An electron and a repulsive charge in a spherical cavity: hypervirial bounds

In effective atomic units, H = −½∇² + 1/r acts in the 3D continuum region r < 1, with ψ = 0 at r = 1. Use moments of the density to locate E, the second level with ℓ = 0, and its force on the wall at r = R = 1, meaning −∂E/∂R at fixed potential. Levels are counted within that sector.

Bounds, including intermediate ones, are rounded outwards (lower ones down, upper ones up). Gaps come from the printed numbers.

With r = x and e = 2E, u = r × (radial function) obeys −u″ + Qu = eu, where Q = 2/x. Let ∫u² dx = 1 and w = u′(1)². For g(0) = 0, the commutator with g∂ + ∂g gives ⟨Dg⟩ = g(1)w, where Dg = ½g‴ + 2(e − Q)g′ − Q′g. So
  g = x: w = 2e − 2⟨1/x⟩
  g = x²: w = 4e⟨x⟩ − 6
  g = x³: w = 6e⟨x²⟩ + 3 − 10⟨x⟩
  g = x⁴: w = 8e⟨x³⟩ + 12⟨x⟩ − 14⟨x²⟩
  g = x⁵: w = 10e⟨x⁴⟩ + 30⟨x²⟩ − 18⟨x³⟩
  g = x⁶: w = 12e⟨x⁵⟩ + 60⟨x³⟩ − 22⟨x⁴⟩
  g = x⁷: w = 14e⟨x⁶⟩ + 105⟨x⁴⟩ − 26⟨x⁵⟩
  g = x⁸: w = 16e⟨x⁷⟩ + 168⟨x⁵⟩ − 30⟨x⁶⟩
If Dg > 0 inside and g(1) ≤ 0, the two sides have opposite signs, so no level has that e. Dg is linear in e, so checking two energies excludes all between. The windows below are placed knowing the levels, from local-energy bounds.

g = −x − 17x² − 21x³ + 408x⁴ − 897x⁵ + 743x⁶ − 215x⁷ has g(1) = 0 and
  x·Dg = e(−2x − 68x² − 126x³ + 3264x⁴ − 8970x⁵ + 8916x⁶ − 3010x⁷) + 2 + 39x + 5106x² − 32622x³ + 60726x⁴ − 38921x⁵ + 5590x⁶.
At e = 22 that is 2 − 5x + 3610x² − 35394x³ + 132534x⁴ − 236261x⁵ + 201742x⁶ − 66220x⁷, which stays above 0.96 on 0 < x < 1, coming closest near x = 0.33.
At e = 29 that is 2 − 19x + 3134x² − 36276x³ + 155382x⁴ − 299051x⁵ + 264154x⁶ − 87290x⁷, which stays above 0.34 on 0 < x < 1, coming closest near x = 0.24.
This excludes 22 ≤ e ≤ 29.

g = −x − 14x² − 9x³ + 132x⁴ + 607x⁵ − 3110x⁶ + 4806x⁷ − 3215x⁸ + 804x⁹ has g(1) = 0 and
  x·Dg = e(−2x − 56x² − 54x³ + 1056x⁴ + 6070x⁵ − 37320x⁶ + 67284x⁷ − 51440x⁸ + 14472x⁹) + 2 + 57x + 1674x² + 16362x³ − 197526x⁴ + 573050x⁵ − 665076x⁶ + 299058x⁷ − 27336x⁸.
At e = 32 that is 2 − 7x − 118x² + 14634x³ − 163734x⁴ + 767290x⁵ − 1859316x⁶ + 2452146x⁷ − 1673416x⁸ + 463104x⁹, which stays above 1.9 on 0 < x < 1, coming closest near x = 0.02.
At e = 36 that is 2 − 15x − 342x² + 14418x³ − 159510x⁴ + 791570x⁵ − 2008596x⁶ + 2721282x⁷ − 1879176x⁸ + 520992x⁹, which stays above 0.4 on 0 < x < 1, coming closest near x = 0.21.
This excludes 32 ≤ e ≤ 36.

Local-energy bounds show that the second level is the only one between e = 36 and 71, with the next Δ ≈ 50.2 higher. For each degree of g, linear programs extend chains of excluded windows inwards from those two values until the steps become small, each aimed part of the way to the known level and checked exactly. On what is left, any g with g(1) = 1 puts w between the extremes of Dg.
degree | new windows | e ≥ | e ≤ | gap/Δ | w ≥ | w ≤ | seconds
4 | 0 | 36 | 71 | 0.70 | – | – | 0.05
6 | 0 | 36 | 71 | 0.70 | – | – | 0.06
8 | 0 | 36 | 71 | 0.70 | – | – | 0.08
10 | 3 | 40 | 71 | 0.62 | – | – | 0.2
12 | 17 | 42.9 | 46.1 | 0.064 | 75 | 87 | 0.6
14 | 19 | 44.6 | 45.7 | 0.022 | 81.7 | 85.4 | 0.8
16 | 16 | 44.93 | 45.62 | 0.014 | 82.9 | 85.3 | 0.9
The best of these give 22.46 ≤ E ≤ 22.81, and the force w/(2R³) = w/2 lies between 41.4 and 42.7.

The eigenfunction has e ≈ 45.59, ⟨1/x⟩ ≈ 2.997, ⟨x⟩ ≈ 0.5000 and ⟨x²⟩ ≈ 0.3187 (uncertified), so the first relation reads w ≈ 91.18 − 5.99 ≈ 85.2.